Delsarte–Yudin and Cohn–Woo three-point bounds for 32 particles on the sphere S³ with the logarithmic repulsion −ln r

N = 32 classical particles lie on the unit sphere in ℝ⁴, and r is the chord between two. The energy E sums −ln r over all 496 pairs, and E₀ is its minimum.

Bounds are rounded outwards (lower ones down, upper ones up). The percentages that pairs and triples leave or close come from the printed bounds, and shares of the slack are rounded so that they add up.

With t = x·y = 1 − r²/2, a pair has f(t) = −½ ln(2 − 2t). The zonal polynomials of S³ are P₁ = t, P₂ = (4t² − 1)/3, P₃ = 2t³ − t, P₄ = (16t⁴ − 12t² + 1)/5, P₅ = (16t⁵ − 16t³ + 3t)/3, P₆ = (64t⁶ − 80t⁴ + 24t² − 1)/7, P₇ = 16t⁷ − 24t⁵ + 10t³ − t, … By the addition theorem, each structure factor S_k = 1 + (1/16) Σ_pairs P_k(t) is a sum of squares. For h = Σ c_k P_k,
E = 512 c₀ − 16 h(1) + Σ_pairs (f − h) + 16 Σ_(k≥1) c_k S_k,
so E₀ ≥ 512 c₀ − 16 h(1) if h ≤ f and c₁, c₂, … ≥ 0.

Where should h touch f? The uniform moments are ⟨t^j⟩ = 0, 1/4, 0, 1/8, 0, 5/64, 0, … If S₁ to S_m vanished, a particle's 31 partners would have Σ t^j = 32⟨t^j⟩ − 1 = −1, 7, −1, 3, −1, 3/2, −1, … up to j = m. Rule m, the Gauss or Radau quadrature for these sums, puts w partners at each root t of a polynomial. As f's derivatives are nonnegative, its Hermite interpolant there is an h ≤ f. Each has c_k ≥ 0, and proves E₀ ≥ 16 Σ w f. The last column is the rule's own 1 + Σ w P_(m+1)(t), which no real configuration can make negative. All entries are calculated from the unrounded t and w.
m | polynomial | t (w) | f(t) | lower bound | S_(m+1)
1 | 31t + 1 | −1/31 (31) | −0.3624 | −179.8 | −9.3
2 | (t + 1)(5t − 1) | −1 (6), 1/5 (25) | −0.6931, −0.2350 | −160.6 | −9.6
3 | 9t² + t − 2 | −0.530 (14.74), 0.419 (16.26) | −0.5593, −0.07498 | −151.41 | −4.3
4 | (t + 1)(6t² − t − 1) | −1 (2), −1/3 (16.2), 1/2 (12.8) | −0.6931, −0.4904, 0 | −149.30 | −3.6
5 | 18t³ + 6t² − 7t − 1 | −0.752 (6.36), −0.134 (14.33), 0.553 (10.31) | −0.6270, −0.4093, 0.05548 | −148.477 | −0.51
6 | (t + 1)(24t³ + 6t² − 9t − 1) | −1 (0.4), −0.700 (6.76), −0.107 (13.77), 0.557 (10.06) | −0.6931, −0.6120, −0.3973, 0.06075 | −148.431 | 3.3
At m = 7, 8t⁴ + 40t³ + 9t² − 15t − 2 has a root outside (−1, 1). Rule 6 has S₈ = 3.9, S₉ = −2.0, S₁₀ = 0.38, S₁₁ = 1.1, S₁₂ = 1.2. Imposing S_k ≥ 0 up to k = 22 gives −148.410.

For an explicit h of degree 6, round the nodes to −1, −0.7, −0.7, −0.1, −0.1, 0.55, 0.55 (doubled where h is tangent). Calculated unrounded and shown to 6 decimals, f's divided differences are
order 0: −0.693147, −0.611888, −0.611888, −0.394229, −0.394229, 0.05268, 0.05268
order 1: 0.270865, 0.294118, 0.362765, 0.454545, 0.687552, 1.111111
order 2: 0.077509, 0.114412, 0.152967, 0.358472, 0.651629
order 3: 0.041003, 0.064258, 0.164404, 0.451011
order 4: 0.025839, 0.080116, 0.229286
order 5: 0.035018, 0.119336
order 6: 0.054399
h = −0.693147 + 0.270865(t + 1) + 0.077509(t + 1)(t + 0.7) + 0.041003(t + 1)(t + 0.7)² + 0.025839(t + 1)(t + 0.7)²(t + 0.1) + 0.035018(t + 1)(t + 0.7)²(t + 0.1)² + 0.054399(t + 1)(t + 0.7)²(t + 0.1)²(t − 0.55)
= −0.346643 + 0.498534t + 0.241861t² + 0.166258t³ + 0.168564t⁴ + 0.146535t⁵ + 0.054399t⁶
= −0.260857 + 0.627456 P₁ + 0.299162 P₂ + 0.156397 P₃ + 0.073926 P₄ + 0.027475 P₅ + 0.00595 P₆.
Here f − h = (t + 1)(t + 0.7)²(t + 0.1)²(t − 0.55)² f⁽⁷⁾(ξ)/5040 ≥ 0, h(1) = 0.92951 and E₀ ≥ −148.44.

Could real particles follow rule 6? Call its shells A, B, C, D. The polynomials ℓ_a = Σ ℓ_ak P_k that are 1 on shell a and 0 on the others are −0.05 − 0.3 P₁ − 0.45 P₂ − 1.2 P₃, 0.3483 − 0.0444 P₁ + 1.8428 P₂ + 2.2355 P₃, 0.2967 − 0.7184 P₁ − 2.4352 P₂ − 1.42 P₃, 0.405 + 1.0628 P₁ + 1.0424 P₂ + 0.3845 P₃. Sums of their products would be uniform averages, so a pair in shell c, at t, would carry 32 Σ ℓ_ak ℓ_bk P_k(t)/n_k − ℓ_a(1)δ_bc − ℓ_b(1)δ_ac triangles with the other sides a and b, where n_k = 1, 4, 9, 16 counts harmonics. The table uses the unrounded t and ℓ, and takes each triangle on one of its sides.
ab on c | Gram determinant | count
AA on A | −4 | 1.2
AB on A | −2.892 | −2.629
AC on A | −1.225 | 2.566
AD on A | −0.196 | −1.737
BB on A | −1.963 | 5.946
BC on A | −0.652 | −6.555
BD on A | −0.021 | 10.002
CC on A | −0.046 | 15.74
CD on A | −0.203 | 2.02
DD on A | −1.242 | −0.221
BB on B | −1.159 | −0.888
BC on B | −0.097 | 2.203
BD on B | 0.255 | 4.097
CC on B | 0.471 | 6.743
CD on B | 0.271 | 5.214
DD on B | −0.547 | 0.162
CC on C | 0.963 | 4.644
CD on C | 0.679 | 4.36
DD on C | 0.301 | 3.085
DD on D | 0.415 | 4.743
The count is negative for AB on A, AD on A, BC on A, DD on A and BB on B. The count is positive, although a negative determinant forbids the triangle, for AA on A, AC on A, BB on A, BD on A, CC on A, CD on A, BC on B and DD on B.

For three distinct particles x, y, z let u = x·y, v = x·z, p = y·z − uv and q = (1 − u²)(1 − v²). The zonal polynomials of the azimuths about x become Q₀ = 1, Q₁ = p, Q₂ = (3p² − q)/2, Q₃ = (5p³ − 3pq)/2, Q₄ = (35p⁴ − 30p²q + 3q²)/8, Q₅ = (63p⁵ − 70p³q + 15pq²)/8, … Averaged over triples, M_k[i, j] = 30⟨u^i v^j Q_k⟩ + ⟨u^(i+j) (1 − u²)^k⟩ is positive semidefinite, by the same addition theorem, and the Gram determinant requires q ≥ p². A semidefinite program adds this up to total degree D, and interval arithmetic verifies its bound.
D | moments | nearest shells t (w) with w > 0.06, uncertified | lower bound | seconds
12 | 101 | …, −0.5 (2.6), −0.23 (5.2), −0.03 (8.5), 0.55 (6.2), 0.58 (3.6) | −148.403 | 0.9
14 | 146 | …, −0.26 (7.2), −0.01 (7.6), 0.28 (0.5), 0.56 (8.9), 0.63 (0.6) | −148.380 | 3.3
16 | 203 | …, −0.16 (8), 0.06 (4.5), 0.39 (0.5), 0.57 (9), 0.64 (0.2) | −148.369 | 14

The best of 1000 numerical descents has, numerically, 7 kinds of site, with t from −0.93 to 0.629. Its verified energy gives −148.369 ≤ E₀ ≤ −148.258. Random positions average −124.00, so the correlation energy (the amount that the upper bound saves) is 24.26. Pairs alone leave 0.63% of the correlation energy. Triples close 4.6% of that at D = 12, 19.7% at D = 14 and 27.0% at D = 16, leaving 0.46%.

At D = 14 the gain over pairs (uncertified) falls to 26% without M₁, 58% without M₂, 51% without M₃ and 81% without M₅. It stays above 95% without any one of q ≥ p², M₀ and M₄. These tests don't cover the other constraints. At D = 16, S₁ to S₁₀ are 0, 0, 0, 0.00058, 0.00050, 0.20, 3.7, 1.8, 0.20, 0.36 in the relaxed optimum (where 0 means under 10⁻⁴) and 0, 7.1×10⁻⁵, 0.0046, 0.016, 0.043, 0.42, 3.3, 1.6, 0.28, 0.75 in the trial. On the trial, the certificate's slack comes from penalized triangles (35%), M₄ (18%), M₂ (14%), M₃ (10%), M₁ (9%), M₅ (8%) and smaller terms (6%). No pair's slack can exceed the gap, so interval bounds on it show that a ground state has every r ≥ 0.3.